A lower bound from overlapping impurity models for a 12-site piece of the triangular lattice in the Hubbard model

The sites, with one orbital each, lie on a triangular grid:

   1   2   3   4
 5   6       7   8
   9  10  11  12

The 20 nearest-neighbour bonds are 1–2–3–4, 5–6, 7–8, 9–10–11–12, 1–5, 1–6, 2–6, 3–7, 4–7, 4–8, 5–9, 6–9, 6–10, 7–11, 7–12 and 8–12. The Hamiltonian is H = −t Σ hᵢⱼ + U Σ nᵢ↑nᵢ↓, where hᵢⱼ = Σσ (c†ᵢσ cⱼσ + h.c.) hops along a bond. Here t = 1 and U = 6, so energies are in units of t.

We bound E₀, the lowest energy of this finite lattice model with six electrons, by writing H as small impurity models plus free electrons.

Bounds are rounded outwards (lower ones down, upper ones up). Gaps and their percentages come from the printed numbers.

The one-electron levels are −3.449, −3.077, −1.618, −0.618 (twice), 0.280, 0.618, 1.449, 1.545, 1.618 (twice) and 2.252, so six free electrons close a shell below a gap of 1.000. The best determinant found, which breaks spin symmetry with |n↑ − n↓| up to 0.35, gives −11.919 and a Lanczos vector of spin 0 over 48,400 determinants gives E₀ ≤ −13.582. The difference, 1.663, serves as the correlation energy.

Let P be the spin-summed density matrix of free electrons at a temperature τ. For τ = 0.3, the best of seven tried for single sites, the chemical potential is −1.25 and the occupations, each rounded from its full value, are over 1.99 (×2), 1.55, 0.22 (×2), 0.01 and under 0.01 (×6). In P, site i is tied to just one other orbital, its bath fᵢ ∝ Σ Pᵢⱼcⱼ over j ≠ i. Since 6n↑n↓ = 3(n − 1)² + 3(n − 1), we take from H, for each site, the two-orbital piece 3(nᵢ − 1)² − vΣσ(c†ᵢσfᵢσ + h.c.) + a(nᵢ − 1) + b(Σσ f†ᵢσfᵢσ − 1), with fᵢ normalized. What remains has no interaction, and the lowest energies of all the parts add up to a lower bound, although the fᵢ overlap. A piece's lowest energy is taken over all electron numbers. Below, fᵢ is row i of 100P, rounded and without its smallest entries, for the first of the equivalent sites; v, a and b are tuned; and the slack is the piece's mean in the symmetry-averaged trial state less its bound.

sites | fᵢ ∝ | v | a | b | energy ≥ | slack
1, 4, 9, 12 | 44c₆ + 43c₂ + 34c₅ + 18c₃ + 17c₉ − 12c₁₁ − 9c₁₂ + 4c₄ − 3c₇ − 3c₈ + 3c₁₀ | 0.39 | 3.23 | 0.18 | −0.5995 | 0.063
2, 3, 10, 11 | 43c₁ + 38c₃ + 34c₆ + 21c₅ + 18c₄ − 16c₁₁ − 12c₁₂ − 7c₁₀ + 6c₇ + 3c₉ | 0.37 | 3.19 | 0.18 | −0.5551 | 0.073
5, 8 | 46c₆ + 34c₁ + 34c₉ + 21c₂ + 21c₁₀ − 6c₇ − 3c₄ − 3c₈ − 3c₁₂ | 0.42 | 3.25 | 0.11 | −0.6915 | 0.052
6, 7 | 46c₅ + 44c₁ + 44c₉ + 34c₂ + 34c₁₀ + 6c₃ − 6c₈ + 6c₁₁ − 4c₇ − 3c₄ − 3c₁₂ | 1.68 | 3.75 | −0.07 | −3.0745 | 0.113

The 12 pieces add up to at least −12.1504. H's one-body matrix less theirs has eigenvalues e = −4.683, −4.127, −4.122, −4.118, −4.111 (twice), −3.889, −3.166, −2.843, −2.173, −2.142 and −1.714, and the remainder is Σ e(n − 1) over those orbitals, plus (U/2)(6 − 12) = −18. With 6 electrons Σ e(n − 1) is at least 15.335, so E₀ ≥ −18 + 15.335 − 12.1504 = −14.8154. The 12 pieces' slacks add up to 0.874, which is 71% of the 1.2334 between this and the upper bound. The pieces take so much hopping that the gap at the Fermi level shrinks from 1.000 to almost nothing in the remainder.

With P unrounded, τ sets how far the baths reach. A piece can also be a bond with its baths (orthogonalized to it and each other), any one-body terms and tuned shares of U. Each bound is found and verified in about 0.1 s for sites and 1 s for bonds, and gaps are shares of the correlation energy.

τ | neighbours' share of Σ Pᵢⱼ², i ≠ j | E₀ ≥ from 12 sites | gap | E₀ ≥ from 20 bonds | gap
0.1 | 77% | −14.867 | 77% | −14.435 | 51%
0.2 | 81% | −14.826 | 75% | −14.455 | 52%
0.3 | 85% | −14.789 | 73% | −14.431 | 51%
0.5 | 91% | −14.815 | 74% | −14.387 | 48%
0.7 | 93% | −14.905 | 80% | −14.353 | 46%
1 | 95% | −15.002 | 85% | −14.331 | 45%
2 | 98% | −15.041 | 88% | −14.371 | 47%

At τ = 1, the 34 connected triples with their baths (up to six orbitals, 38 s) give E₀ ≥ −13.942, a gap of 22%. Without baths, the bounds and gaps are −16.289 (163%) for sites, −16.289 (163%) for bonds, −15.373 (108%) for triples and −14.782 (72%) for connected sets of four. At best, −13.942 ≤ E₀ ≤ −13.582. At other U, the best of those temperatures give:

U | best determinant | E₀ ≤ | τ | E₀ ≥ from sites | gap | τ | E₀ ≥ from bonds | gap
0.5 | −15.9012 | −15.9198 | 0.1 | −15.9512 | 169% | 0.1 | −15.9376 | 96%
1 | −15.515 | −15.587 | 0.1 | −15.700 | 157% | 0.1 | −15.652 | 90%
2 | −14.747 | −15.017 | 0.2 | −15.370 | 131% | 0.1 | −15.224 | 77%
4 | −13.226 | −14.167 | 0.3 | −15.003 | 89% | 0.7 | −14.687 | 55%
8 | −10.895 | −13.164 | 0.5 | −14.644 | 65% | 1 | −14.097 | 41%